Barta bounds for the 4pσ level of NeN¹⁶⁺ at R = 1.2

An electron in ℝ³ has H = −½Δ − 10/r_A − 7/r_B in atomic units, with A and B fixed 1.2 apart. With ξ = (r_A+r_B)/1.2 and η = (r_B−r_A)/1.2, 4pσ is f(ξ)g(η), where f has 2 nodes and g has one node. We enclose its energy E without any integral.

Bounds are rounded outwards (lower ones down, upper ones up). Gaps come from the printed bounds.

For E = −(25/18)p², 2r_Ar_B(H−E) acts on fg as the sum of
X = −(ξ²−1)∂² − 2ξ∂ + p²(ξ²−1) − 20.4ξ and Y = −(1−η²)∂² + 2η∂ + p²(1−η²) − 3.6η.
X's third eigenvalue α and Y's second β grow with p and cancel at 4pσ, so α + β ≥ 0 at some p proves E ≥ −(25/18)p². Barta's inequality, applied between the nodes, keeps them within the ranges of Xf/f and Yg/g for trial functions with the right numbers of nodes. These ratios have poles unless Xf and Yg vanish at the nodes.

From below, take p = 2.3, t = (ξ−1)/(ξ+1) in [0,1), and f = (ξ+1)^(3.435) e^(−2.3ξ)h(t). Then Xf/f has the term (4.6×4.435 − 20.4)ξ ≥ 0.001, and the rest is −19.236 − 11.7992t − [t(1−t)²h″ + (1 − 4.33t − 5.87t²)h′]/h. Put h = (t−0.0905)(t−0.3464)exp(∫v dt) with v ≈ 0.1692 − 0.0228t, which makes Xf vanish at 0.0905 and 0.3464. That makes the rest
−5.4686 − 0.0468t + 0.0741t² − 0.0645t³ + 0.0088t⁴ − 0.0005t⁵,
which runs from −5.4686 at t = 0 to −5.4975 at 1. Adding the ξ term's 0.001, α ≥ −5.497.
Put g = (η−0.75)exp(∫v dη) with v = ℓ + (η−0.75)(1.2), where ℓ ≈ 1.7143 has the least degree that makes Yg vanish at 0.75. Then Yg/g = 5.29 − 3.6η − 5.29η² − (1−η²)(1.8631 + 1.9543η + 1.44η²) + 2η(0.8143 + 1.2η) − (−2.1714 − 3.4286η − 2.4η²), the last bracket coming from differentiating the factor (η−0.75). That is
5.5984 − 0.4971η − 0.0669η² + 1.9543η³ + 1.44η⁴,
whose turning and end values are 5.5143 at η = −1, 5.5075 at −0.95, 5.7021 at −0.34, 5.5054 at 0.27 and 8.4286 at 1. So β ≥ 5.505, α + β ≥ 0.008, and E ≥ −(25/18)(2.3)² ≥ −7.348. Here and below, coefficients are shown rounded, but each step and value uses the exact ones.

From above, take p = 2.282, and f = (ξ+1)^(3.469) e^(−2.282ξ)h(t). Then Xf/f has the term (4.564×4.469 − 20.4)ξ ≤ −0.003484, and the rest is −19.3015 − 12.0340t − [t(1−t)²h″ + (1 − 4.19t − 5.938t²)h′]/h. Put h = (t−0.0924)(t−0.3504)exp(∫v dt) with v ≈ 0.1869 − 0.0410t, which makes Xf vanish at 0.0924 and 0.3504. That makes the rest
−5.8121 + 0.1046t − 0.0985t² − 0.1058t³ + 0.0187t⁴ − 0.0017t⁵,
whose turning and end values are −5.8121 at t = 0, −5.7918 at 0.35 and −5.8947 at 1. Adding the ξ term's −0.003484, α ≤ −5.795.
Put g = (η−0.678)exp(∫v dη) with v = ℓ + (η−0.678)(1.042), where ℓ ≈ 1.2548 has the least degree that makes Yg vanish at 0.678. Then Yg/g = 5.2075 − 3.6η − 5.2075η² − (1−η²)(1.3427 + 1.1428η + 1.0858η²) + 2η(0.5483 + 1.042η) − (−1.6175 − 2.5096η − 2.084η²)
= 5.4824 − 1.1364η − 0.7826η² + 1.1428η³ + 1.0858η⁴,
whose turning and end values are 5.7792 at η = −1, 5.7479 at −0.85, 5.7804 at −0.52, 4.9057 at 0.59 and 5.7919 at 1. So β ≤ 5.792, α + β ≤ −0.003, and E ≤ −(25/18)(2.282)² ≤ −7.232.

At p = 2.3, α's floor −5.497 becomes −7.84 with the node 0.0905 at 0.0805, −30.09 with the node 0.0905 at 0.1005, −24.80 with the node 0.3464 at 0.3364 and −6.86 with the node 0.3464 at 0.3564. At p = 2.3, β's floor 5.505 becomes 4.93 with the node 0.75 at 0.7, 4.58 with the node 0.75 at 0.8 and 1.31 without the coefficient 1.2. Without (ξ+1)^(3.435), Xf/f would fall like −15.8ξ and give no bound.

Tuning p, the nodes and the polynomials in the two exponents, of the listed degrees in t and η, gives these bounds on E. It starts from a fit to the finite-difference results below. The slack is how far the floors lie under α and β at the true p.
degrees | lower | upper | gap/(−E) | slack under α, β | time
2, 1 | −8.23 | −6.79 | 20% | 0.002, 3 | 90 ms
2, 2 | −7.339 | −7.240 | 1.4% | 0.002, 0.2 | 60 ms
3, 3 | −7.302 | −7.246 | 0.77% | 1×10⁻⁵, 0.09 | 0.1 s
3, 4 | −7.278 | −7.265 | 0.18% | 1×10⁻⁵, 0.02 | 70 ms
4, 5 | −7.2741 | −7.2709 | 0.044% | 1×10⁻⁶, 0.006 | 80 ms
5, 7 | −7.27244 | −7.27229 | 0.0021% | <10⁻⁶, 0.0002 | 0.1 s
6, 9 | −7.2723738 | −7.2723648 | 0.00012% | <10⁻⁶, 2×10⁻⁵ | 0.1 s

Finite differences, uncertified, give E ≈ −7.27237 and α = −β ≈ −5.692, with f vanishing at t ≈ 0.092 and 0.349 and g vanishing at η ≈ 0.685.